The saturation field of a Heisenberg magnet on an infinite decorated chain of five sites per cell

Site i has spin sᵢ and spin vector Sᵢ (ħ = 1). H is the sum of h over all shifts of the site numbers by multiples of 5. When −BΣᵢ Sᵢᶻ is added, the fully polarized state is a ground state exactly when B ≥ B*. Enclose B* for
  (a) h = S₁·S₂ + S₁·S₄ + S₂·S₃ + S₂·S₅ + S₂·S₆ + S₂·S₇ + S₃·S₉ + S₅·S₈, with all spins 1/2
  (b) h = S₁·S₂ + S₁·S₄ + S₂·S₃ + S₂·S₅ + S₂·S₆ + S₂·S₇ + S₃·S₉ + S₅·S₈, with all spins 1
  (c) h = 4S₁·S₂ + 4S₁·S₄ + 3S₂·S₃ + 3S₂·S₅ + 4S₂·S₆ + 4S₂·S₇ + 3S₃·S₉ + 4S₅·S₈, with all spins 1/2
  (d) h = S₁·S₂ + S₁·S₄ + S₂·S₃ + 2S₂·S₅ + S₂·S₆ + 2S₂·S₇ + 2S₃·S₉ + S₅·S₈, with all spins 1/2

Bounds are rounded outwards (lower ones down, upper ones up). Percentages come from the rounded numbers as printed.

(a) Put nᵢ = sᵢ − Sᵢᶻ ≥ 0 and let J be the couplings. Counted from the polarized state, the energy is Σ Jnᵢnⱼ + Σ (B − Σⱼ Jsⱼ)nᵢ plus the transverse exchange. With |A|² = A†A, that exchange is the cross part of W/2, where
  W = |S₁⁺ + S₄⁺|² + (1/4)|S₂⁺ + 4S₃⁺|² + (1/4)|S₂⁺ + 4S₅⁺|² + (1/2)|S₃⁺ + 2S₉⁺|² + |S₅⁺ + S₈⁺|² + |S₂⁺ + S₆⁺ + S₇⁺|² + translates.
The rest of W is Σ κᵢSᵢ⁻Sᵢ⁺, and Sᵢ⁻Sᵢ⁺ = nᵢ(2sᵢ + 1 − nᵢ) ≤ 2sᵢnᵢ. Both W and Σ Jnᵢnⱼ are nonnegative and can be dropped. So no number of flips lowers the energy once B ≥ Σⱼ Jsⱼ + κᵢsᵢ at every site:
site | Σⱼ Jsⱼ | κᵢ | field
1 | 3/2 | 1 + 1 = 2 | 5/2
2 | 3 | 1/4 + 1/4 + 1 + 1 = 5/2 | 17/4
3 | 3/2 | 4 + 1/2 + 1 = 11/2 | 17/4
4 | 1 | 1 + 2 = 3 | 5/2
5 | 1 | 4 + 1 = 5 | 7/2
So B* ≤ 17/4.

One magnon, made by Σ uᵢSᵢ⁻, lowers the energy if B < Σ Jsᵢsⱼ(uᵢ − uⱼ)²/Σ sᵢuᵢ². With u = (0, 4, −1, 0, −1), changing sign from cell to cell,
  B* ≥ [(1/2)·4² + (1/2)·5² + (1/4)·8² + (1/4)·1² + (1/4)·2²]/[(1/2)·4² + 1²] = 151/36 ≥ 4.1944.

Hence 4.1944 ≤ B* ≤ 4.25, a gap of 1.3% of the lower bound.

(b) Now
  W = |S₁⁺ + S₄⁺|² + (1/4)|S₂⁺ + 4S₃⁺|² + (1/4)|S₂⁺ + 4S₅⁺|² + (1/2)|S₃⁺ + 2S₉⁺|² + |S₅⁺ + S₈⁺|² + |S₂⁺ + S₆⁺ + S₇⁺|² + translates.
It is enough that B reach these fields:
site | Σⱼ Jsⱼ | κᵢ | field
1 | 3 | 1 + 1 = 2 | 5
2 | 6 | 1/4 + 1/4 + 1 + 1 = 5/2 | 17/2
3 | 3 | 4 + 1/2 + 1 = 11/2 | 17/2
4 | 2 | 1 + 2 = 3 | 5
5 | 2 | 4 + 1 = 5 | 7
So B* ≤ 17/2.

With u = (0, 5, −1, 0, −1), changing sign from cell to cell,
  B* ≥ [2·5² + 2·6² + 10² + 1² + 2²]/[5² + 2·1²] = 227/27 ≥ 8.4074.

Hence 8.4074 ≤ B* ≤ 8.5, a gap of 1.1% of the lower bound.

(c) Now
  W = 4|S₁⁺ + S₄⁺|² + (3/4)|S₂⁺ + 4S₃⁺|² + (3/4)|S₂⁺ + 4S₅⁺|² + 3|S₃⁺ + S₉⁺|² + 4|S₅⁺ + S₈⁺|² + 4|S₂⁺ + S₆⁺ + S₇⁺|² + translates.
It is enough that B reach these fields:
site | Σⱼ Jsⱼ | κᵢ | field
1 | 6 | 4 + 4 = 8 | 10
2 | 11 | 3/4 + 3/4 + 4 + 4 = 19/2 | 63/4
3 | 5 | 12 + 3 + 4 = 19 | 29/2
4 | 7/2 | 4 + 3 = 7 | 7
5 | 7/2 | 12 + 4 = 16 | 23/2
So B* ≤ 63/4.

With u = (0, 6, −1, 0, −1), changing sign from cell to cell,
  B* ≥ [2·6² + (3/2)·7² + 12² + (3/4)·1² + 2²]/[(1/2)·6² + 1²] = 1177/76 ≥ 15.4868.

Hence 15.4868 ≤ B* ≤ 15.75, a gap of 1.7% of the lower bound.

(d) Now
  W = |S₁⁺ + S₄⁺|² + (1/4)|S₂⁺ + 4S₃⁺|² + (1/2)|S₂⁺ + 4S₅⁺|² + |S₂⁺ + S₇⁺|² + 2|S₃⁺ + S₉⁺|² + |S₅⁺ + S₈⁺|² + |S₂⁺ + S₆⁺ + S₇⁺|² + translates.
It is enough that B reach these fields:
site | Σⱼ Jsⱼ | κᵢ | field
1 | 3/2 | 1 + 1 = 2 | 5/2
2 | 9/2 | 1/4 + 1/2 + 1 + 1 + 1 + 1 = 19/4 | 55/8
3 | 2 | 4 + 2 + 1 = 7 | 11/2
4 | 3/2 | 1 + 2 = 3 | 3
5 | 3/2 | 8 + 1 = 9 | 6
So B* ≤ 55/8.

With u = (0, 6, −1, 0, −1), changing sign from cell to cell,
  B* ≥ [(1/2)·6² + (3/4)·7² + (1/2)·12² + (1/2)·1² + (1/4)·2²]/[(1/2)·6² + 1²] = 27/4 = 6.75.

Hence 6.75 ≤ B* ≤ 6.875, a gap of 1.9% of the lower bound.